The magnetization curve of the spin-(½, 1, ½) Heisenberg chain with pendant triangles

Each cell n ∈ ℤ has spins aₙ, bₙ and cₙ of lengths ½, 1 and ½ (ħ = 1), and

H = H₀ − h Sᶻ_total, with H₀ = Σₙ [aₙ·aₙ₊₁ + 0.5 (aₙ·bₙ + aₙ·cₙ) + 0.75 bₙ·cₙ].

Bound M, the ground state's Sᶻ per cell, for h ≥ 0.

Bounds on energies, M and h are rounded outwards (lower ones down, upper ones up). Widths come from the printed bounds.

Let e(h) be the ground-state energy per cell. At h = 2, the translates of

K = a₁·a₂ + 0.5 a₁·b₁ + 0.5 a₁·c₁ + 0.75 b₁·c₁ − 1.5 aᶻ₁ − 0.5 aᶻ₂ − 2 bᶻ₁ − 2 cᶻ₁

add up to H. The lowest sectors of K begin at −0.966 for total Sᶻ = −½ (7 states), −2.631 for ½ (7), −3.425 for 3/2 (4) and −3 for 5/2 (1). The lowest is a root of 16λ³ + 112λ² + 240λ + 151. So e(2) ≥ −3.425.

Below, L ≤ e comes in the same way from clusters of up to ten spins, with optimized weights. These are separate certificates, which are not printed, and L(2) = −3.224 improves on the bound from K. A matrix-product state with ⟨H₀⟩ ≤ ε and magnetization m (both rounded safely) gives e ≤ U = ε − hm, rounded up. Reversing all spins shows that M ≥ 0 for h > 0. A ground state at h is a trial state at h′, so (h′ − h)M ≤ U(h) − L(h′), and the best h′ on each side gives the last column. A cluster certificate proves M = 2 for h > 2.823.

h | ε | m | U | L | proved M
0 | −1.3294 | 0 | −1.3294 | −1.365 | within ±0.33
0.25 | −1.2795 | 0.3488 | −1.3667 | −1.41 | 0.006 to 0.56
0.5 | −1.2307 | 0.4904 | −1.4759 | −1.532 | 0.26 to 0.62
0.75 | −1.2007 | 0.5392 | −1.6051 | −1.655 | 0.39 to 0.72
1 | −0.7524 | 1 | −1.7524 | −1.783 | 0.45 to 1.22
1.25 | −0.0924 | 1.5294 | −2.0041 | −2.056 | 0.88 to 1.63
1.5 | −0.0386 | 1.5685 | −2.3913 | −2.432 | 1.34 to 1.67
1.75 | 0.0274 | 1.6091 | −2.7885 | −2.821 | 1.46 to 1.72
2 | 0.1112 | 1.6537 | −3.1962 | −3.224 | 1.52 to 1.77
2.25 | 0.2219 | 1.7057 | −3.6159 | −3.646 | 1.58 to 1.81
2.5 | 0.381 | 1.7725 | −4.0502 | −4.082 | 1.65 to 1.88
2.75 | 0.6778 | 1.8848 | −4.5054 | −4.519 | 1.71 to 1.98
3 | 1 | 2 | −5 | −5 | 2

The trial magnetization rises at every step of this grid until it saturates.

At h = 1.5, the rows 1.25 and 2 give (−2.056 + 2.3913)/0.25 ≤ M ≤ (−2.3913 + 3.224)/0.5. That interval depends on the cluster (a run of sites in the order a₁, b₁, c₁, a₂, …) as follows. The row a₁…a₂ beats the −3.425 of K on the same cluster, because K has simple weights in place of the optimal ones.

best of up to three clusters of each length, by the sum of both L | L(1.25) | L(2) | M(1.5) | width, as a part of saturation | time
a₁…a₂ | −2.303 | −3.419 | 0.35 to 2 | 83% | 0.03 s
a₁…b₂ | −2.294 | −3.414 | 0.38 to 2 | 81% | 0.05 s
a₁…c₂ | −2.287 | −3.412 | 0.41 to 2 | 80% | 0.05 s
a₁…a₃ | −2.071 | −3.278 | 1.28 to 1.78 | 25% | 0.1 s
a₁…b₃ | −2.071 | −3.276 | 1.28 to 1.77 | 25% | 0.3 s
a₁…c₃ | −2.068 | −3.275 | 1.29 to 1.77 | 24% | 0.5 s
first table (up to 10 spins) | −2.056 | −3.224 | 1.34 to 1.67 | 17% | 1 s

The rounded table can't prove an exactly flat plateau, but it limits how wide one can be. A state of magnetization M has ⟨H₀⟩ ≥ L + hM for every row of the first table. To be a ground state it must lie at or below every trial energy, which is possible only between the fields listed here for chosen values of M.

M | ⟨H₀⟩ ≥ | lowest h | highest h
0 | −1.365 | 0 | (−1.2795 + 1.365)/0.3488 ≤ 0.25
1 | −0.783 | (−0.783 + 1.2007)/(1 − 0.5392) ≥ 0.90 | (−0.0924 + 0.783)/(1.5294 − 1) ≤ 1.31